Heat-bath dynamics of sequences of 5 letters with forbidden neighbours

Each site of an infinite chain holds one of a, b, c, d, e. There may be no string ce, dd or ec. All allowed configurations have equal weight. At rate 1 each site is redrawn given all the others. Bound the generator's gap Δ in equilibrium.

All bounds are rounded outwards (lower ones down, upper ones up). The percentage width comes from the printed bounds, as does the percentage after “at least”, which is rounded down.

Minus the generator is H = Σhᵢ, with projectors hᵢ = 1 − (conditional average over site i). In each context, with a dot for that site, the odds of a:b:c:d:e are
1:1:1:1:1 in a·a a·b b·a b·b
1:1:1:1:0 in a·c b·c c·a c·b c·c
1:1:1:0:1 in a·d b·d d·a d·b d·d
1:1:0:1:1 in a·e b·e e·a e·b e·e
1:1:1:0:0 in c·d d·c
1:1:0:1:0 in c·e e·c
1:1:0:0:1 in d·e e·d
The moves connect all fillings of 2 or more sites, so only constants are invariant.

Path coupling gives Δ ≥ κ if a one-site difference between two copies always heals faster, by κ, than it spreads. The same update rule extends to forbidden configurations, so the copies may pass through those. The difference heals at rate 1, and spreads at the total variation by which it shifts a neighbour's law. When the site beyond is a, b, c, d, e, that is:
difference | either side | worst total
a/b | 0, 0, 0, 0, 0 | 0
a/c | 1/5, 1/5, 0, 1/4, 1/4 | 1/2
a/d | 1/5, 1/5, 1/4, 0, 1/4 | 1/2
a/e | 1/5, 1/5, 1/4, 1/4, 0 | 1/2
b/c | 1/5, 1/5, 0, 1/4, 1/4 | 1/2
b/d | 1/5, 1/5, 1/4, 0, 1/4 | 1/2
b/e | 1/5, 1/5, 1/4, 1/4, 0 | 1/2
c/d | 1/4, 1/4, 1/4, 1/4, 1/3 | 2/3
c/e | 1/4, 1/4, 1/4, 1/3, 1/4 | 2/3
d/e | 1/4, 1/4, 1/3, 1/4, 1/4 | 2/3
So κ = 1 − 2/3 = 1/3.

H² is H plus anticommutators, and only nearby ones can be negative. They obey {hᵢ,hⱼ} ≥ −c(hᵢ + hⱼ), with c the largest canonical correlation below 1 between the two sites, given the rest. The leading cases, one for each nonzero value:
context | joint weights | c²
a··a | [[1,1,1,1,1], [1,1,1,1,1], [1,1,1,1,0], [1,1,1,0,1], [1,1,0,1,1]] | (100x − 1)(16x − 1)² = 0, x = 1/16
a··c | [[1,1,1,1,0], [1,1,1,1,0], [1,1,1,1,0], [1,1,1,0,0], [1,1,0,1,0]] | (40x − 1)(12x − 1) = 0, x = 1/12
c··e | [[1,1,0,1,1], [1,1,0,1,1], [1,1,0,1,0], [1,1,0,0,1], [0,0,0,0,0]] | (36x − 1)(9x − 1) = 0, x = 1/9
So c ≤ 1/3: H² ≥ (1 − 2c)H gives Δ ≥ 1/3.

The transfer matrix on a, b, c, d, e is [[1,1,1,1,1], [1,1,1,1,1], [1,1,1,1,0], [1,1,1,0,1], [1,1,0,1,1]]. From (x + 1)x(x − 1)(x² − 4x − 2) = 0 its top eigenvalue is 2 + √6, with eigenvector (1, 1, 0.8165, 0.8165, 0.8165). Unrounded, these give P(a) = 0.250, P(b) = 0.250, P(c) = 0.167, P(d) = 0.167, P(e) = 0.167, which add up to 1 before rounding.

Upper bounds. A test function Σₓe^(ikx)uₓ gives Δ ≤ f/S, its Dirichlet form over its variance, per site. Below, [w] is 1 where the string w occurs and 0 elsewhere. For u = [cc] at k = 0, f sums probability × rate × |change|² over one direction of each move that contributes: a(c→a)c 0.0103 × 1/4 × 1; a(c→b)c 0.0103 × 1/4 × 1; a(d→c)c 0.0103 × 1/4 × 1; b(c→a)c 0.0103 × 1/4 × 1; b(c→b)c 0.0103 × 1/4 × 1; b(d→c)c 0.0103 × 1/4 × 1; c(c→a)a 0.0103 × 1/4 × 1; c(c→a)b 0.0103 × 1/4 × 1; c(c→a)c 0.00842 × 1/4 × 4; c(c→a)d 0.00842 × 1/3 × 1; c(c→b)a 0.0103 × 1/4 × 1; c(c→b)b 0.0103 × 1/4 × 1; c(c→b)c 0.00842 × 1/4 × 4; c(c→b)d 0.00842 × 1/3 × 1; c(d→c)a 0.0103 × 1/4 × 1; c(d→c)b 0.0103 × 1/4 × 1; c(d→c)c 0.00842 × 1/4 × 4; d(c→a)c 0.00842 × 1/3 × 1; d(c→b)c 0.00842 × 1/3 × 1. S is the Fourier sum of the covariances at all distances, and both come from unrounded values. The best few distinct bounds from each length of string, with k the best multiple of π/2 or π/3 for each u:
u | mean | covariance at distance 0, 1, … | k | S | f | Δ ≤
[c] | 0.167 | 0.139, 0.00968, 0.00590 | 0 | 0.1719 | 0.1261 | 0.734
[d] | 0.167 | 0.139, −0.0278, 0.00590 | π | 0.2096 | 0.1261 | 0.602
[c] − [d] | 0 | 0.333, −0.0375, 0.0168 | π | 0.4477 | 0.2973 | 0.665
[c] − [e] | 0 | 0.333, 0.0749, 0.0168 | 0 | 0.5266 | 0.2973 | 0.565
[cc] | 0.0375 | 0.0361, 0.00702, 0.000489 | 0 | 0.0518 | 0.0674 | 1.31
[cd] | 0.0375 | 0.0361, −0.00140, 0.000489 | π | 0.0402 | 0.0548 | 1.37
Optimizing u on 2, 3, 4 sites (17, 76, 338 parameters, 0.4 s) gives Δ ≤ 0.565, 0.5592, 0.5592 at k = 0.

Lower bounds. Let εₘ be the least nonzero level of m consecutive terms with the worst fixed boundary. Terms more than 1 apart commute, so their products are ≥ 0, and ‖h‖ ≤ 1. Squaring the block and adding its translates, as Knabe did, then gives Δ ≥ (mεₘ − 1)/(m − 1). Gosset and Mozgunov's weights j(m + 1 − j) on the terms give (25/18)(ε₃ − 3/10) at m = 3. A semidefinite program also finds a γ for which H² − γH splits into positive m-term pieces and positive distant products, so Δ ≥ γ.
m | largest matrix | εₘ ≥ | that boundary | Knabe | Gosset–Mozgunov | unknowns in the program | γ | seconds
2 | 22 | 2/3 | c…e | 1/3 | 1/3 | 148 | 0.455 | 0.1
3 | 98 | 0.6373 | c…c | 0.455 | 0.468 | 3663 | 0.5530 | 13

So 0.5530 ≤ Δ ≤ 0.5592, a width of 1.1% of the upper bound. The level ε₃ exceeds Δ by at least 13%.